Frustrating spins 1 on a centred wheel with 8 spokes

All 9 sites have spin s = 1. H = Σ J Sᵢ·Sⱼ over 16 bonds:
J = 4 on 1–2, 1–8, 2–3, 3–4, 4–5, 5–6, 6–7, 7–8
J = 3 on 2–9, 4–9, 6–9, 8–9
J = x on 1–9, 3–9, 5–9, 7–9
As x rises from 0, bound the first point x* at which the ground state's total spin changes.

Bounds are rounded outwards (lower ones down, upper ones up), and the intercepts and slopes of the states' lines are rounded up. Percentages come from the printed bounds.

Write H = A + xB. For x ≤ 0, Lieb–Mattis applies to the sublattices {1,3,5,7,9} and {2,4,6,8}, of spins 5×1 = 5 and 4×1 = 4, so S = 1. Let E be the lowest energy with S = 1, and F that of the other 9 sectors. Certified diagonalization (0.4 s) gives, at x = 0:
S | multiplets | energy ≥ | slope ⟨B⟩ ≤
0 | 232 | −50.709 | 2.648
1 | 603 | −57.016 | 3.757
2 | 750 | −52.243 | 3.760
3 | 672 | −45.140 | 3.760
4 | 468 | −35.771 | 3.748
The 5 sectors left out have energy ≥ −24.201.

Split B into solvable pieces, with S(…) summing spins:
  S₉·S(1,3,5,7) ≥ −1×(4 + 1) = −5
So B ≥ −5. By Weyl, F ≥ −52.243 − 5x while E's state at x = 0 gives E ≤ −57.015 + 3.757x, so x* ≥ 4.772/8.757 ≥ 0.544.

E and F are concave, so they lie above their chords and below their states' lines ⟨A⟩ + x⟨B⟩. The spin holds while one of E's lines is under F's chords, and has changed once one of F's lines is under E's chords. A coarse scan first finds the spin changed at x = 3, so start there.
x = 3: E ≥ −47.387 with line −42.886 − 1.499x, and F ≥ −48.974 (S = 0) with line −45.973 − 0.999x.
  −57.015 + 3.757x minus F's chord is −4.772 at 0 and 3.23 at 3, so x* ≥ 3×4.772/8.002 ≥ 1.78.
  −45.973 − 0.999x minus E's chord is 11.043 at 0 and −1.583 at 3, so x* ≤ 3×11.043/12.626 ≤ 2.63.
x = 2: E ≥ −49.615 with line −56.782 + 3.584x, and F ≥ −47.976 (S = 0) with line −45.983 − 0.996x.
  [0, 2] is safe: at worst, at 2, −49.614 < −47.976.
  −56.782 + 3.584x minus F's chord is −1.638 at 2 and 2.944 at 3, so x* ≥ 2 + 1×1.638/4.582 ≥ 2.35.
  −45.983 − 0.996x minus E's chord is 1.64 at 2 and −1.584 at 3, so x* ≤ 2 + 1×1.64/3.224 ≤ 2.51.
x = 2.6: E ≥ −47.619 with line −54.443 + 2.625x, and F ≥ −48.574 (S = 0) with line −45.977 − 0.998x.
  −56.782 + 3.584x minus F's chord is −1.638 at 2 and 1.1104 at 2.6, so x* ≥ 2 + 0.6×1.638/2.7484 ≥ 2.357.
  −45.983 − 0.996x minus E's chord is 1.64 at 2 and −0.9536 at 2.6, so x* ≤ 2 + 0.6×1.64/2.5936 ≤ 2.380.
x = 2.37: E ≥ −48.3234 with line −56.2272 + 3.335x, and F ≥ −48.3444 (S = 0) with line −45.9801 − 0.9975x.
  −56.2272 + 3.335x minus F's chord is −1.5812 at 2 and 0.02115 at 2.37, so x* ≥ 2 + 0.37×1.5812/1.60235 ≥ 2.3651.
  −45.9801 − 0.9975x minus E's chord is 1.6399 at 2 and −0.020775 at 2.37, so x* ≤ 2 + 0.37×1.6399/1.660675 ≤ 2.3654.

So 2.3651 ≤ x* ≤ 2.3654. The width is 0.013% of the lower end, and Weyl's bound reached 23% of that end. To first order in x, S = 0 would cross at (−50.709 + 57.016)/(3.757 − 2.648) ≈ 5.69. Classical spins start to cant near 2.18. Further diagonalization finds a ground state with S = 0 at x = 2.38 and 3; S = 1 at x = 4.5, 6, 9, 15 and 30.